Certified correlations of the spin-½ Heisenberg chain with a field along x

Each site n ∈ ℤ has a spin Sₙ of length ½ (ħ = 1), and

H = Σₙ [Sₙ·Sₙ₊₁ − 0.75 Sˣₙ].

Bound the mean of O = Sₙ·Sₙ₊₁, averaged over n, in every ground state, and then other correlations.

Bounds, including those on probabilities, are rounded outwards (lower ones down, upper ones up). Widths and probabilities come from the printed bounds.

The spectrum of O runs from −0.75 to 0.25. A matrix-product state of bond dimension χ = 48 has energy at most U = −0.4769 per site. A ground state of H is a trial state for H + tΣₙO, so if that operator's energy is at least L(t), then t⟨O⟩ ≥ L(t) − U.

For t = 2, that operator is the sum of the translates of

K = 1.5 S₁·S₂ + 1.5 S₂·S₃ − 0.12 Sˣ₁ − 0.51 Sˣ₂ − 0.12 Sˣ₃.

The lowest of the 8 levels of K is −1.5191. So ⟨O⟩ ≥ (−1.520 + 0.4769)/2 ≥ −0.522.

For t = −0.5, take

K = 0.15 S₁·S₂ + 0.2 S₂·S₃ + 0.15 S₃·S₄ − 0.1 Sˣ₁ − 0.275 Sˣ₂ − 0.275 Sˣ₃ − 0.1 Sˣ₄.

The lowest of the 16 levels of K is −(19 + √37)/80 ≈ −0.3135. So ⟨O⟩ ≤ (−0.314 + 0.4769)/(−0.5) ≤ −0.325.

Averaged over translations, any state's density matrix on S₁…S₆ has equal marginals on its first and last five spins. Minimizing the energy over all such matrices, at round values of t picked with hindsight from the optimization below, gives:

t | L(t) | ⟨O⟩
−1 | −0.376 | ≤ −0.100
−0.5 | −0.303 | ≤ −0.347
−0.2 | −0.4093 | ≤ −0.338
0.5 | −0.711 | ≥ −0.469
1 | −0.938 | ≥ −0.462
2 | −1.402 | ≥ −0.463

With t optimized for each side, and shown rounded, the interval closes as follows. Each row rests on separate certificates, which are not printed. At infinite t, H drops out, which leaves a bound on O alone, such as an end of its spectrum. Widths are fractions of the operator's spectral range.

cluster | L(0) | best t (lower, upper) | ⟨O⟩ | width | time
S₁S₂ | −0.75001 | ∞, −0.625 | −0.75 to −0.313 | 44% | 0.02 s
S₁S₂S₃ | −0.545 | ∞, −0.625 | −0.501 to −0.313 | 19% | 0.02 s
S₁…S₄ | −0.511 | ∞, −0.4137 | −0.501 to −0.336 | 17% | 0.03 s
S₁…S₅ | −0.508 | 2.46, −0.434 | −0.464 to −0.350 | 11% | 0.04 s
S₁…S₆ | −0.492 | 1.1, −0.46 | −0.461 to −0.350 | 11% | 0.2 s

Without any U, S₁…S₆ allows −0.468 to 0.25; with U = −0.32 (χ = 1), −0.468 to −0.061; with U = −0.465 (χ = 2), −0.468 to −0.325; with U = −0.4752 (χ = 4), −0.462 to −0.346.

The same method bounds other means. The last two columns, from the density matrix that gives L(0) and from the trial state, are uncertified.

operator | spectral range | proved on S₁…S₆ | width | at L(0) | trial state
Sₙ·Sₙ₊₁ | 1 | −0.461 to −0.350 | 11% | −0.429 | −0.406
Sˣₙ | 1 | 0.022 to 0.169 | 15% | 0.084 | 0.094
SˣₙSˣₙ₊₁ | 0.5 | −0.164 to −0.065 | 20% | −0.125 | −0.117
SᶻₙSᶻₙ₊₁ | 0.5 | −0.187 to −0.114 | 15% | −0.152 | −0.145
SʸₙSʸₙ₊₁ | 0.5 | −0.187 to −0.114 | 15% | −0.152 | −0.145
SˣₙSˣₙ₊₂ | 0.5 | −0.012 to 0.085 | 19% | 0.033 | 0.033
SᶻₙSᶻₙ₊₂ | 0.5 | 0.010 to 0.139 | 26% | 0.074 | 0.068
SʸₙSʸₙ₊₂ | 0.5 | 0.010 to 0.139 | 26% | 0.074 | 0.068
SˣₙSˣₙ₊₃ | 0.5 | −0.071 to 0.078 | 30% | −0.002 | 0.002

These averages over n have consequences. The spins Sₙ and Sₙ₊₁ are entangled for at least some n, as −0.35 < −0.25, the limit for separable states, and form a singlet with mean probability 60.0 to 71.1%. The signs of ⟨SˣₙSˣₙ₊₂⟩ and ⟨SˣₙSˣₙ₊₃⟩ stay open.